The best order of 7 unequal ions on a ring

7 classical particles move on a circle of radius 1: 2 of kind A (charge q = 1), 3 of kind B (charge q = 2) and 2 of kind C (charge q = 4). A pair at chord distance r adds qq′/r. Find the order in the ground state, and enclose its energy E₀.

Bounds, including the cost of other orders, are rounded outwards (lower ones down, upper ones up), and the closest rival's energy down and its slack up. Percentages come from the printed bounds.

Clusters first. Each pair is best off diametrically opposite, which gives AA 1 × 0.5, AB 6 × 1, AC 4 × 2, BB 3 × 2, BC 6 × 4, CC 1 × 8. So E₀ ≥ 52.5. The sum of a triple's three such pair energies has the minimum (certified as below) AAB 2.859 (×3), AAC 5.032 (×2), ABB 4.569 (×6), ABC 7.859 (×12), ACC 13.321 (×2), BBB 6.928 (×1), BBC 11.437 (×6), BCC 18.276 (×3). Each pair lies in 5 triples, and dividing the total by 5 gives E₀ ≥ 59.47. The 35 clusters of 4, divided by 10, give 65.01. The 21 clusters of 5, divided by 10, give 69.70.

In a fixed cyclic order a pair's angle θ stays between 0 and 2π, and with r = 2 sin(θ/2) its energy has a second derivative of at least (1/8)qq′. Under shifts δ with Σqδ = 0, the pairs' Taylor terms ½ × (1/8)qq′(δ − δ′)² add up to Σqδ², as Σq = 16. So trial angles with net torques G (per radian) bound their whole order by E ≥ E_trial − Σ (1/4)G²/q. Take ABBBCAC at 0, 39.6, 87.9, 136.8, 200.2, 254.1, 307.9 degrees. For each later particle, a row gives the distance, the pair energy and the torque on that particle, each calculated from the angles.
A₁ | 0.677, 2.952135, 4.0999 | 1.388, 1.440859, 0.7473 | 1.86, 1.075527, 0.2129 | 1.969, 2.031482, −0.1809 | 1.596, 0.62648, −0.2365 | 0.878, 4.554197, −4.6584
B₂ | 0.818, 4.888459, 5.4514 | 1.5, 2.666272, 1.1753 | 1.971, 4.058016, 0.3468 | 1.91, 1.047099, −0.1626 | 1.435, 5.574767, −2.7059
B₃ | 0.828, 4.832097, 5.3138 | 1.661, 4.816383, 1.6152 | 1.986, 1.007295, 0.0609 | 1.879, 4.256711, −0.7747
B₄ | 1.051, 7.612209, 6.1626 | 1.708, 1.170953, 0.3567 | 1.994, 4.012095, 0.1561
C₅ | 0.906, 4.412938, 4.3398 | 1.615, 9.907422, 3.6189
A₆ | 0.905, 4.420527, 4.3567
particle | G | slack
A₁ | 0.0157 | 6.2×10⁻⁵
B₂ | −0.0051 | 3.3×10⁻⁶
B₃ | −0.0165 | 3.4×10⁻⁵
B₄ | 0.0266 | 8.8×10⁻⁵
C₅ | −0.015 | 1.4×10⁻⁵
A₆ | 0.0016 | 6.4×10⁻⁷
C₇ | −0.0073 | 3.3×10⁻⁶
The rows' pair energies sum to 12.68068 + 18.234613 + 14.912486 + 12.795257 + 14.32036 + 4.420527. The minimum for ABBBCAC is therefore in [77.36371, 77.36393].

trial for ABBBCAC | lower | upper | gap/E₀
equal spacing | 72.9 | 78.3 | 7.0%
equilibrium rounded to 5° | 76.70 | 77.44 | 0.96%
equilibrium rounded to 1° | 77.353 | 77.365 | 0.016%
equilibrium rounded to 0.1° | 77.36371 | 77.36393 | 0.00028%
Measured from the final upper bound, the cluster bounds leave 32%, 23%, 16% and 9.9%.

The closest rival, ABBCABC, taken at 0, 39.7, 88.6, 151.8, 204.4, 244.6, 307.8, has the torques −0.0023, −0.0079, 0.0116, 0.0206, −0.0328, 0.0188, −0.0079, so it can't go below its energy less its slack, 77.36959 − 0.00037 = 77.36922. Certifying all 18 orders (up to rotation and reflection) at their equilibria, in interval arithmetic, took 0.03 s. The table has the lowest 14 and the highest two.
rank | order | spacings, each to the nearest degree | E, at least
1 | ABBBCAC | 40, 48, 49, 63, 54, 54, 52 | 77.363905
2 | ABBCABC | 40, 49, 63, 53, 40, 63, 52 | 77.36956
3 | ABBCBAC | 40, 49, 63, 63, 40, 52, 52 | 77.37122
4 | ABACBBC | 40, 40, 52, 63, 50, 63, 52 | 77.3755
5 | AACBBBC | 31, 52, 63, 49, 49, 63, 52 | 77.3879
6 | ABBACBC | 40, 48, 40, 52, 64, 64, 52 | 77.4033
7 | ABCABCB | 39, 63, 52, 40, 63, 63, 39 | 77.4203
8 | ABBCACB | 39, 49, 63, 54, 54, 63, 39 | 77.4239
9 | AABCBBC | 30, 39, 63, 64, 50, 63, 51 | 77.4548
10 | ABABCBC | 39, 38, 39, 63, 64, 64, 52 | 77.466
11 | AABBCBC | 30, 38, 49, 63, 64, 64, 51 | 77.494
12 | ABBBACC | 40, 48, 48, 40, 52, 80, 52 | 77.511
13 | AABCBCB | 30, 38, 63, 64, 64, 63, 38 | 77.566
14 | ABBABCC | 40, 48, 38, 39, 63, 80, 52 | 77.578
17 | ABABCCB | 38, 38, 39, 63, 80, 63, 39 | 77.649
18 | AABBCCB | 29, 38, 48, 63, 80, 63, 38 | 77.698
The first equilibrium's energy is at most 77.363906. So 77.363905 ≤ E₀ ≤ 77.363906, and the ground state is ABBBCAC. Any inequivalent order costs at least 0.0056 more, about 0.0072% of E₀.